A ground-state bootstrap for a spin-½ chain with XIZ, ZIX, YXY and X terms

Each site n ∈ ℤ has a spin ½, with Pauli matrices Xₙ, Yₙ, Zₙ, and

H = Σₙ [XₙZₙ₊₂ + ZₙXₙ₊₂ + 0.75 YₙXₙ₊₁Yₙ₊₂ + 0.5 Xₙ].

Without a trial state, bound ⟨Xₙ⟩ and the energy per site, e, in every translation-invariant ground state.

Bounds are rounded outwards (lower ones down, upper ones up). Widths and percentages come from the printed bounds.

A ground state is stationary and no local operator A can lower its energy, so ⟨[H, A]⟩ = 0 and ⟨A†[H, A]⟩ ≥ 0. Here

[H, Xₙ] = 2i(Xₙ₋₂Yₙ + YₙXₙ₊₂ − 0.75Yₙ₋₂Xₙ₋₁Zₙ − 0.75ZₙXₙ₊₁Yₙ₊₂),
[H, Yₙ] = 2i(0.5Zₙ − Xₙ₋₂Xₙ + Zₙ₋₂Zₙ − XₙXₙ₊₂ + ZₙZₙ₊₂ + 0.75Yₙ₋₁ZₙYₙ₊₁),
[H, Zₙ] = 2i(−0.5Yₙ − Zₙ₋₂Yₙ − YₙZₙ₊₂ + 0.75Yₙ₋₂Xₙ₋₁Xₙ − 0.75Yₙ₋₁YₙYₙ₊₁ + 0.75XₙXₙ₊₁Yₙ₊₂).

A semidefinite program over locally translation-invariant density matrices on four spins gives only ⟨Xₙ⟩ ≥ −1. Each line adds one equation, or the real part of one inequality, rescaled and with its strings translated to the origin. It was picked for its gain and brevity, from up to 12 violated ones tried at that step. Its value at the previous optimum and the program's new bound follow. Any last steps that gained almost nothing are left out.
- A = Y₁: ⟨2Z₁ − 8X₁X₃ + 8Z₁Z₃ + 3Y₁Z₂Y₃⟩ = 0 (was −8.00), and now ⟨Xₙ⟩ ≥ −0.766.

Starting afresh from ⟨Xₙ⟩ ≤ 1:
- A = Y₁: ⟨2Z₁ − 8X₁X₃ + 8Z₁Z₃ + 3Y₁Z₂Y₃⟩ = 0 (was −8.00), and now ⟨Xₙ⟩ ≤ 0.766.
- A = Y₁Y₂: ⟨2X₁ + 8X₁Z₃ + 8Z₁X₃ + 3Y₁X₂Y₃⟩ ≤ 0 (was 9.17), and now ⟨Xₙ⟩ ≤ 0.740.
- A = 2X₁ − iY₁ − Z₁: ⟨18X₁ + 10Z₁ + 8X₁X₃ + 14X₁Z₃ + 3Y₁Y₃ + 14Z₁X₃ + 8Z₁Z₃ + 18Y₁X₂Y₃ + 3Y₁Z₂Y₃⟩ ≤ −2 (was 17.83), and now ⟨Xₙ⟩ ≤ 0.640.

Starting afresh from e ≤ 2.319:
- A = X₁Y₂ − 3iY₁Y₂: ⟨86X₁ + 12Z₁X₂ + 156X₁Z₃ + 156Z₁X₃ + 24X₁Z₂Z₃ + 57Y₁X₂Y₃ + 24Z₁Z₂X₃ + 24Z₁X₂Z₄ + 24Z₁Z₂X₄⟩ ≤ 0 (was 375.23), and now e ≤ 0.580.
- A = 2X₁X₂ − Z₁X₂: ⟨2X₁ + 4Z₁ + 16X₁X₃ + 40X₁Z₃ + 40Z₁X₃ + 16Z₁Z₃ + 57Y₁X₂Y₃ − 6Y₁Z₂Y₃⟩ ≤ 0 (was 52.98), and now e ≤ 0.274.
- A = Z₁Y₂ − 3iZ₁Z₂: ⟨20X₁ + 24Z₁ + 6X₁X₂ + 42X₁Z₃ + 42Z₁X₃ + 12X₁X₂Z₃ + 30Y₁X₂Y₃ + 12Z₁X₃X₄ + 9Y₁X₂Y₃X₄⟩ ≤ −6 (was 25.07), and now e ≤ 0.191.

The state may be averaged over complex conjugation and over the Pauli strings that commute with H, which settles many equations. With the remaining ones that fit the window (for single strings A within it), and the inequalities of all A on k adjacent spins, the bounds are as follows. Widths are those of e, relative to the estimate |e| ≈ 1.75385 from the trial state below.

spins | k | equations | ⟨Xₙ⟩ | e | width / |e| | time
3 | 1 | 1 | −0.767 to 0.640 | −2.339 to 0.001 | 133% | 0.04 s
4 | 2 | 5 | −0.763 to 0.636 | −2.319 to 0.001 | 132% | 0.08 s
5 | 3 | 22 | −0.677 to 0.570 | −1.8072 to −0.548 | 72% | 1 s
6 | 3 | 92 | −0.675 to 0.549 | −1.795 to −0.557 | 71% | 21 s

A matrix-product state of bond dimension 32 has ⟨Xₙ⟩ = −0.6070 and proves e ≤ −1.75385. On five spins:

conditions | ⟨Xₙ⟩
equations only | −0.677 to 0.677
equations, k = 1 | −0.677 to 0.610
equations, k = 2 | −0.677 to 0.605
equations, k = 3 | −0.677 to 0.570
e ≤ −1.75385 only | −0.699 to −0.337
equations, k = 3, e ≤ −1.75385 | −0.634 to −0.430

The interval from commutators, of width 1.247, is 3.4 times wider than the one from the trial energy, of width 0.362. On five spins positivity alone gives e ≥ −1.8112, and commutators raise that to −1.8072, closing about 7% of its gap to −1.75385. Without a trial state, the best bounds are −0.675 ≤ ⟨Xₙ⟩ ≤ 0.549 and −1.795 ≤ e ≤ −0.557. They come from the first table's row for six spins. The programs' certificates are not printed.